Bounds from closed walks for the Hubbard model on a chain with hexagons and five sites per cell at n = 1

Spin-½ electrons move on an infinite one-dimensional lattice with sites A, B, C, D and E in each cell. Each cell's bonds, with the far end's cell offset in brackets, are of two types:
  α: A–B, C–D(1)
  β: B–E, C–E, D–E, A–E(1)
Coordination numbers are 2 for A, B, C and D, and 4 for E.

  H = −Σ_bonds t T_ij + Σ_sites U d_i,

with T_ij = Σ_σ (c†_iσ c_jσ + h.c.), n_i = n_i↑ + n_i↓ and d_i = n_i↑ n_i↓. Here t = 1 and U = 6. There is n = 1 electron per site, and e is the ground-state energy per site. What do closed walks prove about e and ⟨d⟩?

Bounds are rounded outwards (lower ones down, upper ones up). Gaps come from the printed bounds, as does the percentage after “at least”, which is rounded down.

The Langer–Mattis bound. The lattice is bipartite, so averaging over particle–hole conjugation makes every ⟨n_iσ⟩ = ½. Then b_iσ = (2n_i,−σ − 1)c_iσ has {b, b†} = 1 and ⟨{c, b†}⟩ = 0, so c and b obey Pauli's principle as two orbitals would. Since d = (c†b + b†c)/4 + n_σ/2, H is quadratic in them apart from U/4 per site, and a level ε of the hopping matrix gives the block [[ε, 0.75], [0.75, 0]] for each spin. Filling the negative levels gives
  e ≥ 1.5 − avg √(ε² + 2.25),
where avg is the mean over that matrix's spectrum. The Fermi sea in a staggered magnetic field ±Δ has ⟨d_i⟩ = ¼ − m_i², m_i being its staggered shift of ⟨n_i↑⟩. With |U|m² ≥ 2Δm − Δ²/|U|,
  e ≤ 1.5 + Δ²/6 − avg √(ε² + Δ²).

At wave number k the levels solve ε⁵ − 6ε³ + (4 cos k)ε² + 5ε − 4 cos k = 0. Let w count the walks of j steps to each site. Then Σw², averaged over the start, is M_2j = avg ε^2j.
  From A (and likewise B, C and D), by j:
    1: 1 on B, E(1). Σw² = 2.
    2: 2 on A; 1 on E, B(1), C(1), D(1). Σw² = 8.
    3: 5 on E(1); 3 on B; 2 on C; 1 on A(−1), D, A(1), D(2). Σw² = 42.
    4: 8 on A; 7 on E, D(1); 6 on B(1), C(1); 2 on E(2); 1 on B(−1), C(−1). Σw² = 240.
    5: 27 on E(1); 15 on B; 14 on C; 8 on A(−1), D, A(1), D(2); 2 on E(−1), B(2), C(2). Σw² = 1418.
    6: 45 on E; 42 on A; 41 on D(1); 35 on B(1), C(1); 20 on E(2); 10 on B(−1), C(−1); 2 on A(−2), D(−1), A(2), D(3). Σw² = 8536.
  From E, by j:
    1: 1 on A(−1), B, C, D. Σw² = 4.
    2: 4 on E; 1 on B(−1), C(−1), A, D(1). Σw² = 20.
    3: 5 on A(−1), B, C, D; 2 on E(−1), E(1). Σw² = 108.
    4: 20 on E; 7 on B(−1), C(−1), A, D(1); 2 on A(−2), D(−1), B(1), C(1). Σw² = 612.
    5: 27 on A(−1), B, C, D; 18 on E(−1), E(1); 2 on B(−2), C(−2), A(1), D(2). Σw² = 3580.
    6: 108 on E; 45 on B(−1), C(−1), A, D(1); 20 on A(−2), D(−1), B(1), C(1); 4 on E(−2), E(2). Σw² = 21396.
So M_2 = (4 × 2 + 4)/5 = 2.4, M_4 = (4 × 8 + 20)/5 = 10.4, M_6 = (4 × 42 + 108)/5 = 55.2, M_8 = (4 × 240 + 612)/5 = 314.4, M_10 = 1850.4 and M_12 = 11108.

In x = ε², the square root has negative even derivatives and positive odd ones. So Gauss's quadrature overestimates its mean, and Radau's, with an extra node at x = 0, underestimates it.
  One Gauss node, at M_2: e ≥ 1.5 − √(2.4 + 2.25) ≥ −0.6564.
  One Radau node, at M_4/M_2 = 13/3 with weight M_2²/M_4 = 36/65, and Δ = 2.6: 1.5 + 169/150 − (29/65) × 2.6 − (36/65)√(13/3 + 6.76) gives e ≤ −0.3780.
More nodes are zeros of the orthogonal polynomials P_(j+1) = εP_j − a_j P_(j−1), with a_j = 2.4, 29/15, 190/87, 498/551, 3915/1577, 14858/11205. Each sum is of weight × square root, and its bound is certified from unrounded values.
  Gauss, to M_6: 29x² − 189x + 152 = 0 at 0.93974 and 5.57751; 0.68514 × 1.78598 + 0.31486 × 2.79777 ≈ 2.10455, so e ≥ −0.6046.
  Radau, to M_8, Δ = 2.6: 19x² − 141x + 174 = 0 at 1.56341 and 5.85764; 0.19081 × 2.60000 + 0.54491 × 2.88503 + 0.26428 × 3.55213 ≈ 3.00694, so e ≤ −0.3802.
  Gauss, to M_10: 83x³ − 822x² + 2103x − 1080 = 0 at 0.68360, 3.12084 and 6.09918; 0.55356 × 1.71278 + 0.23547 × 2.31751 + 0.21097 × 2.88949 ≈ 2.10343, so e ≥ −0.6035.
  Radau, to M_12, Δ = 2.6: 135x³ − 1516x² + 4749x − 3396 = 0 at 1.01329, 3.98224 and 6.23410; 0.09211 × 2.60000 + 0.54320 × 2.78806 + 0.18826 × 3.27754 + 0.17643 × 3.60473 ≈ 3.00697, so e ≤ −0.3803.
Walks of 16, 24 or 32 steps give −0.6034 ≤ e ≤ −0.3803, in <0.1 s. By Radau's rule the lower formula is at most −0.6033.

Anderson's bound instead spreads one cell of H − μN over equivalent terms of an operator h on the sites A0 B0 C0 E0 D1 E1, numbered from 1, and takes its lowest level over all particle numbers. Sites are named by position, so B1 is site B of cell 1. The best weights, at μ = 3, round to
  h = −2(T_12 + T_35)/2 − 4(T_16 + T_24 + T_34 + T_56)/4 + 24(d_1 + d_2 + d_3 + d_5)/4 + 6(d_4 + d_6)/2 − 12(n_1 + n_2 + n_3 + n_5)/4 − 3(n_4 + n_6)/2.
With 0, 1, 2, … electrons the lowest levels are about 0.00, −4.64, −8.94, −12.18, −14.99, −16.74, −18.127, −16.74, −14.99, −12.18, −8.94, −4.64, 0.00. The proved minimum gives e ≥ [−18.1269 + 3 × 5]/5 ≥ −0.6254.
Below, U varies, and the best bounds' gap is relative to |upper bound|.
U | Langer–Mattis | cluster | upper bound | gap
1.5 | −1.0739 | −1.2582 | −1.0040 | 7.0%
3 | −0.8628 | −0.9835 | −0.6771 | 27%
6 | −0.6034 | −0.6254 | −0.3803 | 59%
12 | −0.3622 | −0.3388 | −0.1973 | 72%
24 | −0.1944 | −0.1739 | −0.0996 | 75%
The cluster is better at U = 12 and 24. At large U the two formulas tend to −4.8/|U| and −2.4/|U|.

At U = 6, a matrix-product state of bond dimension 100 improves the upper bound to −0.4762, so at least 42% of the gap between the two 32-step bounds lies on the upper side. Thus −0.6034 ≤ e ≤ −0.4762. The lower bound comes from walks of 32 steps, by a separate certificate that is not shown. Since e is concave in U with slope ⟨d⟩, the chord to U = 12 gives ⟨d⟩ ≥ (−0.3388 + 0.4762)/6 ≥ 0.022, and that to U = 3 gives ⟨d⟩ ≤ (−0.4762 + 0.8628)/3 ≤ 0.129. Uncertified, the lower formula's slope is 0.063, and the best trial state has 0.067.